Moment hierarchy for the spin-1/2 XXZ model on the J₁–J₂–J₃ honeycomb lattice, J = (1, 0.5, 0.8), Δ = 0.5

Spins 1/2 with Pauli matrices X, Y, Z sit on the infinite J₁–J₂–J₃ honeycomb lattice. Its 2D cell has two sites (A1, A2), and A2(−1,0) is A2 shifted by (−1,0) cells. Each cell's twelve bonds form three symmetry classes:
class 1, J₁ = 1: A1–A2, A1–A2(−1,0), A1–A2(0,−1) (first neighbours, making a connected net)
class 2, J₂ = 0.5: A1–A1(1,0), A1–A1(0,1), A1–A1(1,−1), A2–A2(1,0), A2–A2(0,1), A2–A2(1,−1) (second neighbours, making separate nets)
class 3, J₃ = 0.8: A1–A2(1,−1), A1–A2(−1,1), A1–A2(−1,−1) (third neighbours, making separate nets)
H = Σ J (XᵢXⱼ + YᵢYⱼ + Δ ZᵢZⱼ) counts each bond once, with Δ = 0.5. Bound the ground-state energy per site, e.

Bounds and proved ranges are rounded outwards (lower ends down, upper ends up). Gaps and percentages come from the printed numbers.

Let t₁, t₂, t₃ be the means of ⟨XX + YY⟩ over each class and z₁, z₂, z₃ those of ⟨ZZ⟩ over each class. Then e = 1.5 t₁ + 1.5 t₂ + 1.2 t₃ + 0.75 z₁ + 0.75 z₂ + 0.6 z₃. Averaged over spin rotations about z, a bond has ⟨XX⟩ = ⟨YY⟩ = t/2. Squares give a first bound. Products are symmetrized, so that anticommuting strings cancel, and a string outside H is bounded by ±1.
Call A1 site 0 and A2, A2(−1,0), A2(0,−1), A1(1,0), A1(−1,0), A1(0,1), A1(0,−1), A1(1,−1), A1(−1,1), A2(1,−1), A2(−1,1), A2(−1,−1) sites 1 to 12, with T₁ = X₀X₁+X₀X₂+X₀X₃+Y₀Y₁+Y₀Y₂+Y₀Y₃, T₂ = X₀X₄+X₀X₅+X₀X₆+X₀X₇+X₀X₈+X₀X₉+Y₀Y₄+Y₀Y₅+Y₀Y₆+Y₀Y₇+Y₀Y₈+Y₀Y₉, T₃ = X₀X₁₀+X₀X₁₁+X₀X₁₂+Y₀Y₁₀+Y₀Y₁₁+Y₀Y₁₂, T₄ = Z₀Z₁+Z₀Z₂+Z₀Z₃, T₅ = Z₀Z₄+Z₀Z₅+Z₀Z₆+Z₀Z₇+Z₀Z₈+Z₀Z₉ and T₆ = Z₀Z₁₀+Z₀Z₁₁+Z₀Z₁₂. For V = 6.43 + T₁ + 0.27 T₂ + 0.8 T₃ + 0.65 T₄ + 0.17 T₅ + 0.49 T₆,
  0 ≤ V² = 41.3449 + 12.86 T₁ + 3.4722 T₂ + 10.288 T₃ + 8.359 T₄ + 2.1862 T₅ + 6.3014 T₆ + T₁² + 0.54 T₁T₂ + 1.6 T₁T₃ + 1.3 T₁T₄ + 0.34 T₁T₅ + 0.98 T₁T₆ + 0.0729 T₂² + 0.432 T₂T₃ + 0.351 T₂T₄ + 0.0918 T₂T₅ + 0.2646 T₂T₆ + 0.64 T₃² + 1.04 T₃T₄ + 0.272 T₃T₅ + 0.784 T₃T₆ + 0.4225 T₄² + 0.221 T₄T₅ + 0.637 T₄T₆ + 0.0289 T₅² + 0.1666 T₅T₆ + 0.2401 T₆².
On average T₁ = 3t₁, T₂ = 6t₂, T₃ = 3t₃, T₄ = 3z₁, T₅ = 6z₂, T₆ = 3z₃, T₁² = 6 + 6t₂ − 6z₁, T₁T₂ ≤ 12 + 6t₁ + 6t₃, T₁T₃ ≤ 6 + 6t₂, T₁T₄ = −3t₁, T₁T₅ = 0, T₁T₆ = 0, T₂² ≤ 48 + 12t₂ − 12z₂, T₂T₃ ≤ 24 + 6t₁, T₂T₄ = 0, T₂T₅ = −6t₂, T₂T₆ = 0, T₃² ≤ 18 − 6z₃, T₃T₄ = 0, T₃T₅ = 0, T₃T₆ = −3t₃, T₄² = 3 + 6z₂, T₄T₅ ≤ 6 + 6z₁ + 6z₃, T₄T₆ ≤ 3 + 6z₂, T₅² ≤ 24 + 12z₂, T₅T₆ ≤ 12 + 6z₁ and T₆² ≤ 9, so 40.512 t₁ + 36.7572 t₂ + 31.752 t₃ + 21.4026 z₁ + 18.9462 z₂ + 16.3902 z₃ ≥ −98.1703.
Multiplying by 0.03703 gives e ≥ −3.63525 + R, with the remainder R = −0.00016 t₁ + 0.13889 t₂ + 0.02423 t₃ − 0.04254 z₁ + 0.04843 z₂ − 0.00693 z₃ (rounded away from zero). Since t₁ ≤ 2, t₂ ≥ −2, t₃ ≥ −2, z₁ ≤ 1, z₂ ≥ −1 and z₃ ≤ 1, R ≥ −0.42446. So e ≥ −4.0598.

Any state bounds e from above. These repeat a unit along the given cell vectors, perhaps with commuting or disjoint gates on top, so that interval arithmetic can evaluate them on the infinite lattice.
optimized unit | repeated by | e ≤
two unentangled spins | (1,0) (0,1) | −1.2 + 10⁻⁶
two spins with 12 commuting gates exp(−iθSᶻSᶻ), one a bond, in local axes | (1,0) (0,1) | −1.6458
one 16-site cluster | (3,−2) (1,2) | −1.6277
one 16-site cluster joined by four 4-site gates | (3,−2) (1,2) | −1.7044

The matrix ⟨P†Q⟩ over any list of operators is positive semidefinite in every state. A ground state averaged over symmetries keeps its energy, so entries can be equated under translations and 12 point operations, and many vanish or coincide by spin symmetries and time reversal. Optimizing over the remaining entries, or moments, is a semidefinite program, whose dual certificate is verified in interval arithmetic. The list is centred on A1, with 1 included, and reach is the sum of an operator's sites' distances from the centre, in bonds. For example, with A1, A2, A1(1,0), A2(1,−1) as sites 0 to 3, the matrix's real part includes
P \ Q | X₀ | X₁ | X₂ | iZ₀Y₂ | iZ₀Y₃
X₀ | 1 | (1/2)t₁ | (1/2)t₂ | (1/2)t₂ | (1/2)t₃
X₁ | (1/2)t₁ | 1 | (1/2)t₁ | 0 | 0
X₂ | (1/2)t₂ | (1/2)t₁ | 1 | −z₂ | 0
iZ₀Y₂ | (1/2)t₂ | 0 | −z₂ | 1 | (1/2)t₁
iZ₀Y₃ | (1/2)t₃ | 0 | 0 | (1/2)t₁ | 1

rung | operators added (how many) | moments | e ≥ | relative gap to −1.7044 | seconds
1 | X, Y, Z to reach 1 (39); H's own bond strings to reach 1 (36) | 14 | −2.0307 | 19% | <0.1
2 | X, Y, Z to reach 5 (543); H's own bond strings to reach 2 (135) | 451 | −2.0307 | 19% | 1
3 | other Pauli strings on bonds to reach 2 (270) | 679 | −1.8748 | 10% | 4
4 | X, Y, Z to reach 6 (759); H's own bond strings to reach 3 (333); products of spins two steps apart to reach 2 (513) | 3858 | −1.8604 | 9.2% | 54

Starting from rung 3's −1.8748, each group of operators is either dropped or extended by one shell, and the extensions' gains were used to choose rung 4:
operators | e ≥ if dropped | next reach (how many) | moments | e ≥ if extended
X, Y, Z | −2.0307 | 6 (759) | 753 | −1.8724
H's own bond strings | −1.8748 | 3 (333) | 1304 | −1.8748
other Pauli strings on bonds | −2.0307 | 3 (666) | 1428 | −1.8725
products of spins two steps apart | absent | 2 (513) | 2469 | −1.8624
Of the extensions that were run, that of products of spins two steps apart gains most, 0.0124 or 7.3% of that rung's gap.

Rung 4 raises the −4.0598 worked out above to −1.8604, with a separate certificate that isn't printed. So −1.8604 ≤ e ≤ −1.7044, which is 0.5044 to 0.6604 below the unentangled state's −1.2. Diagonalizing 16 sites with periods (3,−2) (1,2) gives an uncertified −1.8329. Minimizing and maximizing a mean under rung 3 and e ≤ −1.7044 bounds it too.
symmetry-averaged mean | rung 4, uncertified | best trial state | proved range
t₁ | −0.826 | −1.009 | −1.163 to 0.259
t₂ | 0.468 | 0.684 | −0.406 to 0.928
t₃ | −0.845 | −0.795 | not run
z₁ | −0.283 | −0.305 | not run
z₂ | 0.081 | 0.085 | not run
z₃ | −0.265 | −0.164 | −0.642 to 0.023
XX on A1–A2(1,0) (2 steps) | −0.164 | not run | −0.469 to 0.247
XX on A1–A1(1,1) (2 steps) | 0.199 | not run | −0.201 to 0.533
XX on A1–A2(1,1) (3 steps) | −0.208 | not run | −0.569 to 0.257
XX on A1–A2(2,0) (3 steps) | −0.180 | not run | not run
XX on A1–A2(2,1) (4 steps) | −0.155 | not run | not run

At other values of Δ, rung 3 and a state with commuting gates, its repeating unit and angles chosen afresh for each row, give these bounds, beside some of the rung's uncertified means:
Δ | e ≥ | e ≤ | relative gap | z₁ | z₂ | z₃ | XX on A1–A2(1,0)
−0.1 | −1.5460 | −1.4132 | 9.4% | −0.15 | 0.05 | −0.22 | −0.15
0.1 | −1.6422 | −1.4846 | 11% | −0.22 | 0.06 | −0.24 | −0.20
0.3 | −1.7537 | −1.5627 | 12% | −0.25 | 0.06 | −0.25 | −0.20
0.7 | −2.0039 | −1.7327 | 16% | −0.30 | 0.10 | −0.30 | −0.16
0.9 | −2.1412 | −1.8228 | 17% | −0.34 | 0.14 | −0.34 | −0.13
1.3 | −2.4504 | −2.1596 | 13% | −0.48 | 0.32 | −0.50 | −0.04